Model of an ion on its carrier and first blue sideband: seventh level of a sector

A doublet (σz = ±1, σ₊ = σ₋† = |↑⟩⟨↓|) couples to an untruncated oscillator a. In units of a's quantum,
H = a†a + σz + 1.5(σ₊ + σ₋) + 0.6(a†σ₊ + aσ₋).
Enclose the seventh-lowest eigenvalue E among the states that H connects to |0,↑⟩ (no quanta).

Bounds are rounded outwards (lower ones down, upper ones up). Gaps come from the printed numbers.

aσ₋ annihilates |0,↑⟩, and σ₋ and a†σ₊ alternately generate |0,↑⟩, |0,↓⟩, |1,↑⟩, |1,↓⟩, |2,↑⟩, …. In this chain d(n) = ⟨n|H|n⟩ and β(n) = ⟨n−1|H|n⟩², counting sites from 0.
|j,↑⟩: d(2j) = j + 1, β(2j) = 0.36j.
|j,↓⟩: d(2j+1) = j − 1, β(2j+1) = 2.25.
Thus d = 1, −1, 2, 0, 3, 1, 4, 2, … and β = 0, 2.25, 0.36, 2.25, 0.72, 2.25, 1.08, 2.25, ….

For any weight q > 0, a link can lower the energy by at most qψ(n)² + (β/q)ψ(n−1)², by a completed square. So H ≥ diag R, with R(n) = d(n) − q(n) − β(n+1)/q(n+1) and q(0) = 0. For the tail, q(2j) = 0.32j and q(2j+1) = 1 give
R(2j) = j + 1 − 0.32j − 2.25 = 0.68j − 1.25,
R(2j+1) = j − 1 − 1 − 1.125 = j − 3.125.
Beyond site 17, R(n) ≥ R(18) = 4.87 ≥ x = 2.794, so there the pivots of H − x, eliminated inwards by p(n) = d(n) − x − β(n+1)/p(n+1), are at least q(n). From q(18) = 2.88, rounding down:
p(17): 4.206 − 3.24/2.88 → 3.081
p(16): 6.206 − 2.25/3.081 → 5.475
p(15): 3.206 − 2.88/5.475 → 2.679
p(14): 5.206 − 2.25/2.679 → 4.366
p(13): 2.206 − 2.52/4.366 → 1.628
p(12): 4.206 − 2.25/1.628 → 2.823
p(11): 1.206 − 2.16/2.823 → 0.44
p(10): 3.206 − 2.25/0.44 → −1.908
p(9): 0.206 + 1.8/1.908 → 1.149
p(8): 2.206 − 2.25/1.149 → 0.247
p(7): −0.794 − 1.44/0.247 → −6.624
p(6): 1.206 + 2.25/6.624 → 1.545
p(5): −1.794 − 1.08/1.545 → −2.494
p(4): 0.206 + 2.25/2.494 → 1.108
p(3): −2.794 − 0.72/1.108 → −3.444
p(2): −0.794 + 2.25/3.444 → −0.141
p(1): −3.794 + 0.36/0.141 → −1.241
p(0): −1.794 + 2.25/1.241 → 0.019
With six negative pivots, Sylvester's law of inertia allows at most six levels below x, so E ≥ 2.794.

Cutting the chain after site 17 can only raise each level (Ritz). At x = 2.796, rounding up:
p(17): 4.204 → 4.204
p(16): 6.204 − 2.25/4.204 → 5.669
p(15): 3.204 − 2.88/5.669 → 2.696
p(14): 5.204 − 2.25/2.696 → 4.37
p(13): 2.204 − 2.52/4.37 → 1.628
p(12): 4.204 − 2.25/1.628 → 2.822
p(11): 1.204 − 2.16/2.822 → 0.439
p(10): 3.204 − 2.25/0.439 → −1.921
p(9): 0.204 + 1.8/1.921 → 1.142
p(8): 2.204 − 2.25/1.142 → 0.234
p(7): −0.796 − 1.44/0.234 → −6.949
p(6): 1.204 + 2.25/6.949 → 1.528
p(5): −1.796 − 1.08/1.528 → −2.502
p(4): 0.204 + 2.25/2.502 → 1.104
p(3): −2.796 − 0.72/1.104 → −3.448
p(2): −0.796 + 2.25/3.448 → −0.143
p(1): −3.796 + 0.36/0.143 → −1.278
p(0): −1.796 + 2.25/1.278 → −0.035
Seven are negative, so E < 2.796.

Likewise, with more digits and enough sites to converge, for levels 1 to 8:
level | uncoupled | lower | upper
1 | −1 | −1.9108 | −1.9107
2 | 0 | −0.9619 | −0.9618
3 | 1 | −0.0132 | −0.0131
4 | 1 | 0.9353 | 0.9354
5 | 2 | 1.7479 | 1.7480
6 | 2 | 1.8850 | 1.8851
7 | 3 | 2.7948 | 2.7949
8 | 3 | 2.8440 | 2.8441
Levels 7 and 8 stay at least 0.0491 apart.

Levels 6 to 8 have the mean spacing D ≈ 0.480. Each row is a separate certificate, whose pivots keep more digits than the worked ones.
last site kept | lower (pivots) | upper (chain cut there) | gap/D | time
6 | −0.13 (tail) | 4.57 | 9.8 | 3 ms
8 | 0.87 (tail) | 3.84 | 6.2 | 3 ms
10 | 1.87 (tail) | 2.81 | 2.0 | 3 ms
13 | 2.726 | 2.801 | 0.16 | 3 ms
17 | 2.794792 | 2.794812 | 4.2e-5 | 3 ms
20 | 2.794805127 | 2.794805147 | 4.2e-8 | 4 ms
(tail): set by the least R further out.

The uncertified eigenvector's largest weights are 54% on |1,↑⟩, 12% on |5,↓⟩ and 10% on |1,↓⟩, with ⟨a†a⟩ ≈ 1.97 and ⟨σz⟩ ≈ 0.366.